Cutting a 12-site piece of the triangular lattice into fragments: lower bounds in the Hubbard model

The sites, with one orbital each, lie on a triangular grid:

       1
 2   3   4       5
   6   7   8   9  10
        11      12

The 19 nearest-neighbour bonds are 2–3–4, 6–7–8–9–10, 1–3, 1–4, 2–6, 3–6, 3–7, 4–7, 4–8, 5–9, 5–10, 7–11, 8–11, 9–12 and 10–12. The Hamiltonian is H = −t Σ hᵢⱼ + U Σ nᵢ↑nᵢ↓, where hᵢⱼ = Σσ (c†ᵢσ cⱼσ + h.c.) hops along a bond. Here t = −1 and U = 6, so energies are in units of |t|.

We bound E₀, the lowest energy of this finite lattice model with 10 electrons, using interacting pieces of at most six sites.

Bounds are rounded outwards (lower ones down, upper ones up), unless marked “about”. Gaps and percentages come from the printed numbers.

From above, the best determinant found, which breaks spin symmetry with |n↑ − n↓| up to 0.90, gives −7.502 and a Lanczos vector of spin 0 over 627,264 determinants gives E₀ ≤ −8.901, with a hopping energy of −11.6. For a lower bound, put xᵢ = nᵢ − 1 and qᵢ = xᵢ²/2. Since Σxᵢ = −2, the on-site terms equal 6Σqᵢ − 6, and any multiple μ(Σxᵢ + 2) can be subtracted. If H is cut into pieces, E₀ is at least the sum of their lowest eigenvalues, each taken over all electron numbers N and spins S (Anderson's bound).

Start with the bonds. Each term is shared equally among those of the 19 pieces that contain it. Here μ = −3.6, which leaves a constant of 1.2. Like pieces share a row.

piece | how many | N, S | energy ≥
h₁₃ + 3q₁ + 1.2q₃ + 1.8x₁ + 0.72x₃ | 3 | 2, 0 | −1.305780
h₁₄ + 3q₁ + 1.5q₄ + 1.8x₁ + 0.9x₄ | 4 | 2, 0 | −1.231293
h₂₆ + 3q₂ + 2q₆ + 1.8x₂ + 1.2x₆ | 3 | 1, 1/2 | −1.251250
h₃₄ + 1.2q₃ + 1.5q₄ + 0.72x₃ + 0.9x₄ | 3 | 2, 0 | −1.439793
h₃₆ + 1.2q₃ + 2q₆ + 0.72x₃ + 1.2x₆ | 2 | 2, 0 | −1.378679
h₃₇ + 1.2(q₃ + q₇) + 0.72(x₃ + x₇) | 1 | 2, 0 | −1.488062
h₄₈ + 1.5(q₄ + q₈) + 0.9(x₄ + x₈) | 2 | 2, 0 | −1.386001
h₉,₁₀ + 1.5q₉ + 2q₁₀ + 0.9x₉ + 1.2x₁₀ | 1 | 2, 0 | −1.316865

So E₀ ≥ 1.2 − 3×1.305780 − 4×1.231293 − 3×1.251250 − 3×1.439793 − 2×1.378679 − 1.488062 − 2×1.386001 − 1.316865 = −24.049928. The pieces' ground states disagree: ⟨q₅⟩ is 0.144 in {5, 9} but 0.262 in {5, 10} (the symmetry-averaged trial state has 0.134). Moving a little of a term to the piece where it contributes the higher energy raises the sum.

The next table tunes the shares, then adds a free-electron piece that spans the whole graph (its minimum is −Σ|one-electron levels|), and then lets overlapping pieces trade terms Sᵢ·Sⱼ, xᵢxⱼ and longer hops that cancel in the sum. Each entry has its own tuned μ. A piece that lies inside a larger one is dropped. A linking piece is a bond that those rings miss, with its neighbours if that makes at most six.

pieces | how many | sites in each | equal | tuned | free piece | trades | gap/hopping energy | seconds
bonds | 19 | 2 | −24.05 | −23.65 | −14.30 | −14.30 | 47% | 1.8
stars (a site and its neighbours) | 5 | 5–6 | −10.69 | −9.84 | −9.84 | −9.77 | 7.5% | 13
connected triples | 33 | 3 | −16.60 | −11.87 | −11.73 | −11.62 | 23% | 11
triangles with linking pieces | 9 | 2–3 | −12.86 | −12.12 | −11.81 | −11.81 | 25% | 1.1
connected sets of four | 54 | 4 | −15.51 | −10.59 | −10.59 | −10.40 | 13% | 86
fused triangles (joined in pairs where they share a bond) with linking pieces | 7 | 2–4 | −11.94 | −10.81 | −10.78 | −10.75 | 16% | 1.2

For the stars, the three steps remove 48%, 0% and 4% of the equal shares' gap. Without the free piece, the tuned bonds do worse than simply dropping U, which gives about −16.03.

Here is a whole certificate on the stars, with the shares from the column “tuned” rounded. Here μ = −1.7, which leaves a constant of −2.6. One piece is left with no terms. A piece's slack is its mean in the trial state less its bound.

piece | copies | N, S | energy ≥ | slack
h₁₃ + h₁₄ + h₂₃ + h₂₆ + 0.9h₃₄ + 0.85h₃₆ + 0.8h₃₇ + 0.3h₄₇ + 0.7h₆₇ + 6(q₁ + q₂) + 5.75q₃ + 3.8q₄ + 4.95q₆ + 1.65q₇ + 1.7(x₁ + x₂) + 1.65x₃ + 1.4(x₄ + x₆) + 0.35x₇ | 1 | 5, 1/2 | −2.740 | 0.265
0.1h₃₄ + 0.15h₃₆ + 0.2h₃₇ + 0.4h₄₇ + 0.25h₄₈ + 0.3h₆₇ + 0.35(h₇₈ + h₈,₁₁) + 0.55h₇,₁₁ + 0.25q₃ + 0.85q₄ + 1.05(q₆ + q₈) + 2.65q₇ + 2.9q₁₁ + 0.05x₃ + 0.15x₄ + 0.3x₆ + 0.85(x₇ + x₁₁) + 0.4x₈ | 1 | 6, 0 | −1.072 | 0.205
0.3h₄₇ + 0.75h₄₈ + 0.65(h₇₈ + h₈,₁₁) + 0.45h₇,₁₁ + 0.6h₈₉ + 1.35q₄ + 1.7q₇ + 5.1q₈ + 0.7q₉ + 3.1q₁₁ + 0.15x₄ + 0.5x₇ + 1.35x₈ + 0.1x₉ + 0.85x₁₁ | 1 | 4, 0 | −1.472 | 0.370
h₅₉ + h₅,₁₀ + h₉,₁₀ + h₉,₁₂ + h₁₀,₁₂ + 0.4h₈₉ + 6(q₅ + q₁₀ + q₁₂) − 0.15q₈ + 5.3q₉ + 1.7(x₅ + x₁₀ + x₁₂) − 0.05x₈ + 1.6x₉ | 1 | 4, 0 | −1.970 | 0.112

So E₀ ≥ −2.6 − 2.740 − 1.072 − 1.472 − 1.970 = −9.854. The slacks add up to 0.952, which is this certificate's gap up to rounding, and 39% of that lies in the piece on {4, 7, 8, 9, 11}. The best entry in the table of all the cuts gives −9.77 ≤ E₀ ≤ −8.901.